Choosing moments to bound the energy of an eight-site piece of the triangular lattice in the Hubbard model

The sites, with one orbital each, lie on a triangular grid:

 1   2   3
   4   5   6
 7       8

The 12 nearest-neighbour bonds are 1–2–3, 4–5–6, 1–4, 2–4, 2–5, 3–5, 3–6, 4–7, 5–8 and 6–8. The Hamiltonian is H = −t Σ hᵢⱼ + U Σ nᵢ↑nᵢ↓, where hᵢⱼ = Σσ (c†ᵢσ cⱼσ + h.c.) hops along a bond. Here t = −1 and U = 2, so energies are in units of |t|.

E₀ is the lowest energy of this finite lattice model with eight electrons. Which of nine families of constraints raise a lower bound on it most cheaply?

Bounds are rounded outwards (lower ones down, upper ones up), and in the table of candidates, shares between 1.5% and 2% are rounded down. Unless stated otherwise, gaps and percentages come from the printed numbers.

The one-electron levels are −2, −1.777, −1.206, −0.651, 0, 0.487, 1.713 and 3.434, so eight free electrons close a shell below a gap of 0.651, at a total of −11.27. With the interaction, the best determinant found, which breaks spin symmetry with |n↑ − n↓| up to 0.54, gives E₀ ≤ −7.10919, and a Lanczos vector of spin 0 over 4900 determinants gives E₀ ≤ −7.56546. Their difference, 0.45627, serves as the correlation energy.

A ground state makes the matrix ⟨A†B⟩ positive semidefinite for A, B in any list of operators, and has ⟨A†(Σnᵢ − 8)⟩ = 0, so the least ⟨H⟩ under these conditions is a lower bound. The first list has 1, cᵢσ, nᵢ, nᵢ↑nᵢ↓, cᵢ↑cᵢ↓, the spins Sᵢ and their adjoints. Averaging over spin rotations leaves 212 unknown moments, and the bound is −10.62900. No state has the optimal moments found. They make site 4 empty, single and double with probabilities p₀ = 0.000, p₁ = 1.000 and p₂ = 0.000, for which Cauchy–Schwarz limits √(⟨h₁₄⟩² + ⟨h₂₄⟩² + ⟨h₄₅⟩² + ⟨h₄₇⟩²) to √(8p₁)(√p₀ + √p₂) = 0.00, yet they have √(0.814² + 0.583² + 0.697² + 1.451²) = 1.90.

At site 3 the equations of motion are
  [c₃↑, H] = c₂↑ + c₅↑ + c₆↑ + 2n₃↓c₃↑,
  [n₃↓c₃↑, H] = 2n₃↓c₃↑ + (n₃↓c₂↑ − S⁻₃c₂↓ + c†₂↓c₃↑c₃↓) + (n₃↓c₅↑ − S⁻₃c₅↓ + c†₅↓c₃↑c₃↓) + (n₃↓c₆↑ − S⁻₃c₆↓ + c†₆↓c₃↑c₃↓).
They suggest some of these nine candidates, each taken together with adjoints, spin-rotated images and i ↔ j:
- Hubbard operators: nᵢ↓cᵢ↑ on the 8 sites
- bond hops: c†ᵢσ cⱼσ′ on the 12 bonds
- spin-dressed electrons: Sᶻᵢcⱼ↑ + S⁻ᵢcⱼ↓ on the 12 bonds
- pair-dressed holes: c†ⱼ↓cᵢ↑cᵢ↓ on the 12 bonds
- electron triples: cᵢ↑cᵢ↓cⱼ↑ on the 12 bonds
- spin-dressed Hubbard operators: Sᶻᵢ(nⱼ↓ − ½)cⱼ↑ + S⁻ᵢ(nⱼ↑ − ½)cⱼ↓ on the 12 bonds
- distant charge dressings: nᵢcₖ↑ on the 11 pairs i, k two bonds apart
- two-site density matrices: ρ ⪰ 0 on the 12 bonds
- three-site density matrices: ρ ⪰ 0 on the 20 connected triples

Each round tries every candidate left. The table gives the share of the remaining gap that it closes, and in brackets the moments that it adds. Of those that close at least 2% and a third of the round's largest share, the best per added moment is kept. A row ends when its family is kept, and too large means over 3500 moments. We stop after six rounds. Figures for sets whose bounds aren't printed use unrounded values.

candidate | round 1 | round 2 | round 3 | round 4 | round 5 | round 6
Hubbard operators | 79% (84)
bond hops | 72% (436) | 14% (412) | 5% (337) | 4% (337) | 1% (217) | 3% (217)
spin-dressed electrons | 0% (414) | 62% (492)
pair-dressed holes | 36% (372) | 12% (492) | 17% (764) | 11% (1097) | 17% (812)
electron triples | 0% (363) | 0% (339) | 0.1% (309) | 0% (309) | 0.4% (144) | 1.7% (128)
spin-dressed Hubbard operators | 0% (474) | 17% (492) | 21% (720)
distant charge dressings | 11% (359) | 5% (446) | 8% (827) | 7% (1119) | 5% (969) | too large
two-site density matrices | 30% (36) | 0.3% (0) | 1% (0) | 2% (0) | 0% (0) | 0% (0)
three-site density matrices | 64% (1429) | 31% (1360) | 19% (1120) | 20% (940)

round | added | moments | largest block | seconds for the kept set | E₀ ≥ | gap/correlation energy
1 | Hubbard operators | 296 | 16 | 0.07 | −8.20108 | 139%
2 | spin-dressed electrons | 788 | 40 | 0.4 | −7.81017 | 54%
3 | spin-dressed Hubbard operators | 1508 | 64 | 1.6 | −7.75953 | 43%
4 | three-site density matrices | 2448 | 64 | 8.3 | −7.72082 | 34%
5 | pair-dressed holes | 3260 | 88 | 16 | −7.69408 | 28%
6 | bond hops | 3477 | 88 | 20 | −7.69074 | 27%

The spin-dressed electrons work together with the Hubbard operators: they raise the bound by under 0.001 in round 1, but by 0.39091 in round 2. Once the Hubbard operators are in, the gain from bond hops falls from 2.207 to 0.086. Leaving one family out of the final set multiplies its gap by 2.1 (Hubbard operators), 2.2 (spin-dressed electrons), 1.14 (spin-dressed Hubbard operators), 1.22 (three-site density matrices), 1.22 (pair-dressed holes) and 1.03 (bond hops).

Here are some uncertified moments of the optima found, beside the trial state's. Spin correlations are left out where the energy needn't fix them yet.

moment | round 1 | round 2 | round 6 | trial state
⟨n₁⟩ | 0.972 | 0.929 | 0.924 | 0.891
⟨n₂⟩ | 1.049 | 1.047 | 1.050 | 1.056
⟨n₃⟩ | 0.940 | 0.935 | 0.915 | 0.883
⟨n₄⟩ | 1.015 | 0.986 | 0.985 | 0.986
⟨n₅⟩ | 1.131 | 1.208 | 1.237 | 1.291
⟨n₁↑n₁↓⟩ | 0.081 | 0.094 | 0.100 | 0.109
⟨n₂↑n₂↓⟩ | 0.184 | 0.209 | 0.221 | 0.233
⟨n₃↑n₃↓⟩ | 0.098 | 0.127 | 0.130 | 0.131
⟨n₄↑n₄↓⟩ | 0.178 | 0.181 | 0.186 | 0.189
⟨n₅↑n₅↓⟩ | 0.221 | 0.319 | 0.345 | 0.388
⟨h₁₂⟩ | −1.027 | −1.059 | −1.055 | −1.098
⟨h₁₄⟩ | −0.820 | −0.723 | −0.721 | −0.717
⟨h₂₃⟩ | −0.961 | −0.992 | −1.037 | −1.012
⟨h₂₄⟩ | −0.648 | −0.622 | −0.622 | −0.620
⟨h₂₅⟩ | −0.648 | −0.651 | −0.635 | −0.622
⟨S₁·S₂⟩ | – | −0.201 | −0.178 | −0.166
⟨S₁·S₄⟩ | – | −0.087 | −0.055 | −0.039
⟨S₂·S₃⟩ | – | −0.158 | −0.145 | −0.126
⟨S₂·S₄⟩ | – | −0.029 | −0.033 | −0.035

The mean occupations per one-electron orbital, each rounded on its own, are:

level | round 1 | round 2 | round 6 | trial state
−2.000 | 1.952 | 1.968 | 1.962 | 1.956
−1.777 | 1.935 | 1.967 | 1.963 | 1.955
−1.206 | 1.860 | 1.891 | 1.882 | 1.909
−0.651 | 1.397 | 1.560 | 1.663 | 1.844
0.000 | 0.625 | 0.435 | 0.376 | 0.176
0.487 | 0.193 | 0.104 | 0.085 | 0.087
1.713 | 0.030 | 0.050 | 0.045 | 0.049
3.434 | 0.009 | 0.025 | 0.023 | 0.023

With the multipliers checked in interval arithmetic, the families kept give −7.69074 ≤ E₀ ≤ −7.56546. For other values of U, here is the bracket with the first list and Hubbard operators, and the share of it that one more family closes.

U | −8 | −2 | 1 | 4 | 8 | 16
E₀ ≤ | −35.519 | −16.106 | −9.269 | −5.060 | −2.960 | −1.576
E₀ ≥ | −36.580 | −16.449 | −9.451 | −6.516 | −4.544 | −2.724
bond hops | 8% | 4% | 8% | 16% | 20% | 20%
spin-dressed electrons | 16% | 35% | 62% | 58% | 70% | 79%
pair-dressed holes | 23% | 23% | 17% | 7% | 6% | 5%
electron triples | 0% | 0% | 0% | 0% | 0% | 0%
spin-dressed Hubbard operators | 16% | 21% | 18% | 19% | 35% | 66%
distant charge dressings | 4% | 17% | 13% | 2% | 1% | 0.2%
two-site density matrices | 2% | 1% | 0% | 1% | 3% | 7%
three-site density matrices | 41% | 28% | 31% | 33% | 44% | 52%